Ground-state bootstrap of three coupled Kerr oscillators

Bosonic modes a, b and c have, with no cut-off on the number of quanta,
  H = a†²a² + a†a + b†²b² + b†b + c†²c² + c†c − 2(a†b + b†a) − 2(b†c + c†b) − 2(a†c + c†a).
Bound its lowest eigenvalue E₀ on both sides.

Bounds, including derived ones, are rounded outwards (lower ones down, upper ones up). Widths and growth factors come from the printed numbers, and keep two significant digits.

H conserves a†a + b†b + c†c. Means are taken in a ground state, averaged over all phase rotations that fix H, (b, c) → (c, b), (a, b) → (b, a) and complex conjugation, so they are real. The equations of motion are
  [a, H] = 2a†a² + a − 2b − 2c
  [b, H] = 2b†b² − 2a + b − 2c
  [c, H] = 2c†c² − 2a − 2b + c
No operator lowers the ground energy, so ⟨O†[H, O]⟩ ≥ 0:
  O = a: −2⟨a†²a²⟩ − ⟨a†a⟩ + 2⟨b†a⟩ + 2⟨c†a⟩ ≥ 0
  O = a†: 2⟨a†²a²⟩ + 5⟨a†a⟩ − 2⟨b†a⟩ − 2⟨c†a⟩ + 1 ≥ 0
  O = a†a: 2⟨b†a⟩ + 2⟨c†a⟩ ≥ 0
  O = a†b: 2⟨a†²b†a²b⟩ − 2⟨a†b†²ab²⟩ + 2⟨a†b†a²⟩ + 4⟨a†b†ab⟩ + 2⟨a†c†ab⟩ − 2⟨b†²ab⟩ − 2⟨b†c†ab⟩ − 2⟨b†²b²⟩ + 2⟨b†a⟩ + 2⟨c†b⟩ ≥ 0

By themselves, squares O†O with O above degree 2 add nothing, since their leading terms can't cancel. They count in the rows that impose both ⟨O†O⟩ ≥ 0 and ⟨O†[H, O]⟩ ≥ 0. The table has the least and greatest ⟨H⟩ that the constraints allow, for all O up to a degree, from exactly checked semidefinite duals. The width between them is relative to 2.13, the best upper bound's gain over the best coherent state, whose energy is about −6.75.

constraints | free moments | lower | upper | width | seconds
squares only | 8 | −9.03 | none | — | 0.06
both, degree 2 | 15 | −9.01 | −2.87 | 2.9 | 0.2
both, degree 3 | 35 | −8.916 | −8.71 | 0.097 | 0.9
both, degree 4 | 65 | −8.915 | −8.826 | 0.042 | 4
both, degree 5 | 111 | −8.88059903 | −8.88059902 | 4.7×10⁻⁹ | 41

A trial state with 18 oscillator states a mode gives E₀ ≤ −8.88059902. With constraints left out at degree 4, each bound's distance from the opposite end of the best interval, [−8.88059903, −8.88059902], grows by the factor in brackets:

restriction | lower | upper
O above degree 2 only annihilates | −9.01 (×3.8) | −2.88 (×110)
O above degree 2 has at most one creation operator | −8.915 (×1.0) | −3.41 (×100)
no O above degree 2 mixes modes | −8.939 (×1.7) | −4.59 (×79)
⟨O†[H, O]⟩ ≥ 0 only to degree 3, stationarity kept | −8.915 (×1.0) | −8.825 (×1.0)
⟨O†O⟩ only to degree 3 | −8.915 (×1.0) | −8.806 (×1.4)

With ⟨H⟩ at most the trial state's energy, the constraints bound other means, beside uncertified values.

mean of | certified at degree 4 | an optimum with squares only
a†a | [1.66, 1.89] | 1.77
a†²a² | [1.90, 2.52] | 2.18
a†b + b†a | [3.26, 3.69] | 3.48
a†b†ab | [2.38, 3.12] | 2.79

The best coherent state, rounded to a = 1.2, b = 1.2 and c = 1.2, gives E₀ ≤ −6.739. The ratio ⟨a†²a²⟩/⟨a†a⟩² is in [0.53, 0.92], so the number distribution is narrower than Poisson's.